A one-dimensional cluster ABCD with contact forces

The real line holds one particle A of mass 5, one particle B of mass 1, one particle C of mass 5 and one particle D of mass 1. H = Σpᵢ²/2mᵢ + Σgᵢⱼδ(xᵢ − xⱼ) over six pairs (ħ = 1), where g(AB) = −1, g(AC) = −2, g(AD) = −1, g(BC) = −3, g(BD) = 0 and g(CD) = −1. Is ABCD stable, and where is the bottom E of its spectrum?

Decimal bounds, including those on the margin of stability, are rounded outwards (lower ones down, upper ones up). Percentages come from the printed bounds.

A pair of reduced mass μ has the cusp exp(−κ|x|), with κ = −μg: κ(AB) = 1 × 5/6 = 5/6, κ(AC) = 2 × 5/2 = 5, κ(AD) = 1 × 5/6 = 5/6, κ(BC) = 3 × 5/6 = 5/2, κ(BD) = 0 × 1/2 = 0 and κ(CD) = 1 × 5/6 = 5/6. So AB is bound at −½ × 5/6 × 1 = −5/12, AC is bound at −½ × 5 × 2 = −5, AD is bound at −½ × 5/6 × 1 = −5/12, BC is bound at −½ × 5/2 × 3 = −15/4 and CD is bound at −½ × 5/6 × 1 = −5/12.

Hall–Post: the internal kinetic energy is the sum of the pairs' relative ones with weights (mᵢ + mⱼ)/12, and each weight divides that pair's energy. That gives E ≥ −(5/12)/(1/2) − 5/(5/6) − (5/12)/(1/2) − (15/4)/(1/2) − (5/12)/(1/2) = −16.

Barta: E is at least the least Hψ/ψ of any positive ψ. The product ψ of the six cusps cancels every δ, and decays in each gap at the rate a = Σκ of the pairs spanning it. With vᵢ = −∂ᵢ ln ψ/mᵢ, the twelve orderings up to reflection have
ordering | a | v | Hψ/ψ = −Σ½mv² | probability
ABCD | 20/3, 25/3, 5/3 | −4/3, −5/3, 4/3, 5/3 | −35/3 | 40/499
ABDC | 20/3, 25/3, 25/3 | −4/3, −5/3, 0, 5/3 | −115/9 | 8/499
ACBD | 20/3, 5, 5/3 | −4/3, 1/3, 10/3, 5/3 | −35/3 | 200/1497
ACDB | 20/3, 5, 10/3 | −4/3, 1/3, 5/3, 10/3 | −35/3 | 100/1497
ADBC | 20/3, 20/3, 25/3 | −4/3, 0, −5/3, 5/3 | −115/9 | 10/499
ADCB | 20/3, 20/3, 10/3 | −4/3, 0, 2/3, 10/3 | −100/9 | 25/499
BACD | 10/3, 25/3, 5/3 | −10/3, −1, 4/3, 5/3 | −125/9 | 80/499
BADC | 10/3, 25/3, 25/3 | −10/3, −1, 0, 5/3 | −15 | 16/499
BCAD | 10/3, 20/3, 5/3 | −10/3, −2/3, 1, 5/3 | −95/9 | 100/499
BDAC | 10/3, 5, 25/3 | −10/3, −5/3, −2/3, 5/3 | −15 | 80/1497
CABD | 25/3, 5, 5/3 | −5/3, 2/3, 10/3, 5/3 | −15 | 160/1497
CBAD | 25/3, 20/3, 5/3 | −5/3, 5/3, 1, 5/3 | −110/9 | 40/499
The least value, in BADC, BDAC and CABD, proves E ≥ −15. The probabilities go as 1/Πa, and averaging gives E ≤ −18710/1497 ≤ −12.4983.

The v need not be a gradient. Squaring ∂ᵢ + mᵢvᵢ proves E ≥ −max Σ½mv² whenever the separation speeds of two neighbours, before and after their exchange, add up to at least −2g: 2 for AB, 4 for AC, 2 for AD, 6 for BC, 0 for BD and 2 for CD. The optimum rounds to this, with v reversed and negated in mirror images.
ordering | v | Σ½mv²
ABCD | −1.4, −1.66, 1.37, 1.75 | 12.5013
ABDC | −1.38, −1.42, 0.03, 1.65 | 12.5759
ACBD | −1.42, 0.41, 3.38, 1.69 | 12.6015
ACDB | −1.44, 0.44, 1.63, 3.32 | 12.50765
ADBC | −1.35, −0.03, −1.48, 1.66 | 12.5409
ADCB | −1.41, −0.1, 0.71, 3.57 | 12.60795
BACD | −3.2, −0.94, 1.23, 1.73 | 12.6077
BADC | −2.98, −0.94, 0.03, 1.53 | 12.5019
BCAD | −3.63, −0.73, 1.1, 1.79 | 12.54775
BDAC | −3.03, −1.62, −0.59, 1.53 | 12.62515
CABD | −1.54, 0.63, 2.97, 1.56 | 12.5485
CBAD | −1.7, 1.4, 1.06, 1.74 | 12.5278
In BCAD, for instance, BC has 2.9 + 3.1 = 6 with CBAD, CA has 1.83 + 2.17 = 4 with BACD and AD has 0.69 + 1.31 = 2 with BCDA. Hence E ≥ −12.62515.

For an upper bound, let the rate in a gap depend freely on the two groups that it separates: a = 6.9 for A–BCD, 3.4 for B–ACD, 8.2 for C–ABD, 1.7 for D–ABC, 8.3 for AB–CD, 4.9 for AC–BD and 6.9 for AD–BC.
ordering | probability | v | Σ½mv² | contacts Σga
ABCD | 0.0791 | −1.38, −1.4, 1.32, 1.7 | 11.54 | −6.9 − 24.9 − 1.7 = −33.5
ABDC | 0.0164 | −1.38, −1.4, 0.1, 1.64 | 12.47 | −6.9 − 8.2 = −15.1
ACBD | 0.1340 | −1.38, 0.4, 3.2, 1.7 | 11.73 | −13.8 − 14.7 = −28.5
ACDB | 0.0670 | −1.38, 0.4, 1.5, 3.4 | 12.07 | −13.8 − 4.9 = −18.7
ADBC | 0.0197 | −1.38, 0, −1.3, 1.64 | 12.33 | −6.9 − 24.6 = −31.5
ADCB | 0.0476 | −1.38, 0, 0.7, 3.4 | 11.77 | −6.9 − 6.9 − 10.2 = −24
BACD | 0.1605 | −3.4, −0.98, 1.32, 1.7 | 13.98 | −3.4 − 16.6 − 1.7 = −21.7
BADC | 0.0333 | −3.4, −0.98, 0.1, 1.64 | 14.91 | −3.4 − 8.3 − 8.2 = −19.9
BCAD | 0.1931 | −3.4, −0.7, 1.04, 1.7 | 11.15 | −10.2 − 13.8 − 1.7 = −25.7
BDAC | 0.0564 | −3.4, −1.5, −0.66, 1.64 | 14.72 | −4.9 − 16.4 = −21.3
CABD | 0.1128 | −1.64, 0.66, 3.2, 1.7 | 14.38 | −16.4 − 4.9 = −21.3
CBAD | 0.0801 | −1.64, 1.3, 1.04, 1.7 | 11.72 | −24.6 − 6.9 − 1.7 = −33.2
The unrounded entries give E ≤ −12.5190, and sums of 3, 8 and 24 such functions give −12.5264, −12.5373 and −12.5388 (0.85 s).

Against E ≤ −12.5388, relative gaps are 28% for Hall–Post, 20% for Barta and 0.20% for the unrounded v, whose bound is −12.5633 (30 ms). Uncertified, the optimum's multipliers (and the trial state) give probability 0.180 (0.187) to BCAD, 0.167 (0.164) to BACD and 0.131 (0.132) to ACBD, the trial state's three likeliest orderings, while ⟨δ⟩ is 2.38 (2.39) for AB, 5.44 (5.43) for AC, 1.49 (1.50) for AD, 2.96 (2.94) for BC, 1.09 (1.11) for BD and 1.50 (1.50) for CD.

The same bound on the fragments gives thresholds of at least −10.9741 for D + ABC, at least −6.5630 for B + ACD, −5 for AC + BD, at least −4.1774 for A + BCD, −25/6 for AD + BC, at least −0.8393 for C + ABD and −5/6 for AB + CD. So ABCD is stable, by at least 1.5647, or about 12% of |E|.